Order of two Bloch levels at Γ in a body-centred tetragonal lattice with space group I4̄2d

A particle in the infinite continuum has H = −∇² + V, with

V = −2 C₁
C₁ = cos(2x + y) cos z − cos(2x − y) sin z + cos(x + 2y) sin z + cos(x − 2y) cos z

The coordinates are the phases bᵢ·r of the conventional cell's reciprocal basis, so ∇² = ∂x² + ∂y² + 0.75∂z², with energies in units of ħ²b₁²/2m. Reciprocal vectors G = (h, j, l) have integer entries with h + j + l even, and |G|² = h² + j² + 0.75l².

At Bloch vector k = (0, 0, 0), sector A is even under (x, y, z) → (−x, y + π, −z + π/2), and odd under (−y, −x + π, z + π/2). Sector B is odd under (−y, −x + π, z + π/2) and (−x, y + π, −z + π/2). Bound their lowest levels, E_A and E_B, and Δ = E_B − E_A.

Bounds are rounded outwards (lower ones down, upper ones up). Percentages, and bounds on Δ for this V, come from the printed numbers.

Term by term V ≥ −(2×4) = −8, and subdividing the cell proves V ≥ v = −4.98.

Sector A has symmetrized waves of kinetic energy 1.75, 2, 3, …, of which twelve are needed.

function | kinetic energy t | mean square
f₁ = cos x cos z + cos x sin z − cos y cos z + cos y sin z | 1.75 | 1
f₂ = sin x sin y | 2 | 1/4
f₃ = cos 2x − cos 2y | 4 | 1
f₄ = cos(2x + y) sin z − cos(2x − y) cos z + cos(x + 2y) cos z + cos(x − 2y) sin z | 5.75 | 1
f₅ = cos 2x sin 2z + cos 2y sin 2z | 7 | 1/2
f₆ = cos 3x cos z + cos 3x sin z − cos 3y cos z + cos 3y sin z | 9.75 | 1
f₇ = sin 3x sin y + sin x sin 3y | 10 | 1/2
f₈ = sin 2x sin 2y cos 2z | 11 | 1/8
f₉ = cos 2x cos 2y sin 2z | 11 | 1/8
f₁₀ = cos 3x cos y cos 2z − cos x cos 3y cos 2z | 13 | 1/4
f₁₁ = sin 3x sin y sin 2z − sin x sin 3y sin 2z | 13 | 1/4
f₁₂ = cos(3x + 2y) cos z + cos(3x − 2y) sin z + cos(2x + 3y) sin z − cos(2x − 3y) cos z | 13.75 | 1

C₁f₁ = −f₂ − (1/2) f₃ + (1/2) f₅ − (1/2) f₇ + f₈ + f₉ + (1/2) f₁₀ − (1/2) f₁₁
Vf₁ = 2 f₂ + f₃ − f₅ + f₇ − 2 f₈ − 2 f₉ − f₁₀ + f₁₁
C₁f₂ = −(1/4) f₁ + (1/4) f₄ + (1/4) f₆ − (1/4) f₁₂
Vf₂ = 0.5 f₁ − 0.5 f₄ − 0.5 f₆ + 0.5 f₁₂

So f₁ has energy θ = 1.75, and squared couplings (after normalization) w₂ = 2²/4 = 1, w₃ = 1² = 1, w₅ = 1²/2 = 0.5, w₇ = 1²/2 = 0.5, w₈ = 2²/8 = 0.5, w₉ = 2²/8 = 0.5, w₁₀ = 1²/4 = 0.25 and w₁₁ = 1²/4 = 0.25. Orthogonal to f₁ and f₂, H ≥ t + v ≥ 3 − 4.98 = −1.98. So E = −1.99 is a lower bound if the Schur complement of H − E on f₁ and f₂ is nonnegative. Each other function lowers that by at most the product of its couplings over t + v − E, which leaves [[a, b], [b, c]], with
a = 3.74 − 1/1.01 − 0.5/4.01 − 0.5/7.01 − 1/8.01 − 0.5/10.01 ≥ 2.379
c = 0.9975 − 0.25/2.76 − 0.25/6.76 − 0.25/10.76 ≥ 0.846
b = 0.5
As a > 0 and ac ≥ b², E_A ≥ −1.99. From above, f₁ + u f₂ has energy (1.75 + u + 0.5 u²)/(1 + 0.25 u²), and u = −1.8 gives E_A ≤ 0.87.

Sector B starts at t = 1.75, 2, 3, …, of which eleven are needed.

function | t | mean square
g₁ = cos x cos z − cos x sin z + cos y cos z + cos y sin z | 1.75 | 1
g₂ = cos x cos y | 2 | 1/4
g₃ = cos(2x + y) sin z + cos(2x − y) cos z + cos(x + 2y) cos z − cos(x − 2y) sin z | 5.75 | 1
g₄ = cos 2x cos 2z + cos 2y cos 2z | 7 | 1/2
g₅ = cos 3x cos z − cos 3x sin z + cos 3y cos z + cos 3y sin z | 9.75 | 1
g₆ = cos 3x cos y + cos x cos 3y | 10 | 1/2
g₇ = cos 2x cos 2y cos 2z | 11 | 1/8
g₈ = sin 2x sin 2y sin 2z | 11 | 1/8
g₉ = sin 3x sin y cos 2z − sin x sin 3y cos 2z | 13 | 1/4
g₁₀ = cos 3x cos y sin 2z − cos x cos 3y sin 2z | 13 | 1/4
g₁₁ = cos(3x + 2y) cos z − cos(3x − 2y) sin z + cos(2x + 3y) sin z + cos(2x − 3y) cos z | 13.75 | 1

C₁g₁ = g₂ + (1/2) g₄ + (1/2) g₆ + g₇ − g₈ − (1/2) g₉ − (1/2) g₁₀
Vg₁ = −2 g₂ − g₄ − g₆ − 2 g₇ + 2 g₈ + g₉ + g₁₀
C₁g₂ = (1/4) g₁ + (1/4) g₃ + (1/4) g₅ + (1/4) g₁₁
Vg₂ = −0.5 g₁ − 0.5 g₃ − 0.5 g₅ − 0.5 g₁₁

Here θ = 1.75, and w₂ = 2²/4 = 1, w₄ = 1²/2 = 0.5, w₆ = 1²/2 = 0.5, w₇ = 2²/8 = 0.5, w₈ = 2²/8 = 0.5, w₉ = 1²/4 = 0.25 and w₁₀ = 1²/4 = 0.25. Keeping g₁ and g₂, with E = −1.99 below 3 − 4.98:
a = 3.74 − 0.5/4.01 − 0.5/7.01 − 1/8.01 − 0.5/10.01 ≥ 3.369
c = 0.9975 − 0.25/2.76 − 0.25/6.76 − 0.25/10.76 ≥ 0.846
b = −0.5
As a > 0 and ac ≥ b², E_B ≥ −1.99. From above, g₁ + u g₂ has energy (1.75 − u + 0.5 u²)/(1 + 0.25 u²), and u = 1.8 gives E_B ≤ 0.87.

So far −2.86 ≤ Δ ≤ 2.86, which leaves the order open. Now let P project on a sector's n functions of least kinetic energy, listed above or not. Ritz's upper bound ignores the rest. Schur's lower bound keeps the couplings to them, but lowers V to −4.98 among them. Aronszajn's lowers W = V + 4.98 ≥ 0 to WP(PWP)⁻¹PW, and also bounds the second level, which Temple's inequality needs.

sector | n | Ritz (upper) | Schur | Aronszajn | Temple | (upper − best lower)/splitting | time
A | 1 | 1.75 | −3.22 | −3.00 | no bound | 1853% | 4 ms
A | 3 | 0.87 | −1.41 | −1.18 | no bound | 800% | 3 ms
A | 7 | 0.48 | 0.12 | 0.16 | −1.12 | 125% | 4 ms
A | 16 | 0.327 | 0.243 | 0.250 | −0.120 | 30% | 4 ms
A | 39 | 0.2714 | 0.2700 | 0.2701 | 0.2530 | 0.51% | 7 ms
A | 88 | 0.2702804 | 0.2702749 | 0.2702750 | 0.2701478 | 0.0021% | 17 ms
A | 197 | 0.27027548 | 0.27027546 | 0.27027546 | 0.27027522 | 7.8×10⁻⁶% | 66 ms
B | 1 | 1.75 | −3.20 | −3.00 | no bound | 1853% | 3 ms
B | 3 | 0.87 | −0.15 | 0.00 | no bound | 339% | 3 ms
B | 7 | 0.72 | 0.36 | 0.40 | −0.88 | 125% | 4 ms
B | 17 | 0.5328 | 0.5246 | 0.5250 | 0.4576 | 3.0% | 4 ms
B | 40 | 0.52739 | 0.52653 | 0.52655 | 0.51444 | 0.33% | 7 ms
B | 90 | 0.5266819 | 0.5266781 | 0.5266782 | 0.5265823 | 0.0014% | 17 ms

Hence 0.25640272 ≤ Δ ≤ 0.25640644, and A is lower. Among all the levels at this k (uncertified), E_A is band 4 and E_B is band 5.

First-order perturbation theory gives Δ = 0, missing the splitting. Second order gives 1.75 − 1/0.25 − 1/2.25 − 0.5/5.25 − 0.5/8.25 − 1/9.25 − 0.5/11.25 ≈ −3.003 for A, which is provably too low, by about 1277% of |Δ|. For B it gives 1.75 − 1/0.25 − 0.5/5.25 − 0.5/8.25 − 1/9.25 − 0.5/11.25 ≈ −2.558, which is provably too low, by about 1203% of |Δ|.

With λV in place of V, the two unrounded second-order sums predict Δ ≈ 0.4444 λ².

λ | predicted | certified Δ
−1 | 0.444 | [0.256, 0.257]
0.25 | 0.0278 | [0.0202, 0.0203]
0.5 | 0.111 | [0.0703, 0.0704]
1 | 0.444 | [0.256, 0.257]
2 | 1.78 | [0.890, 0.891]
4 | 7.11 | [2.54, 2.55]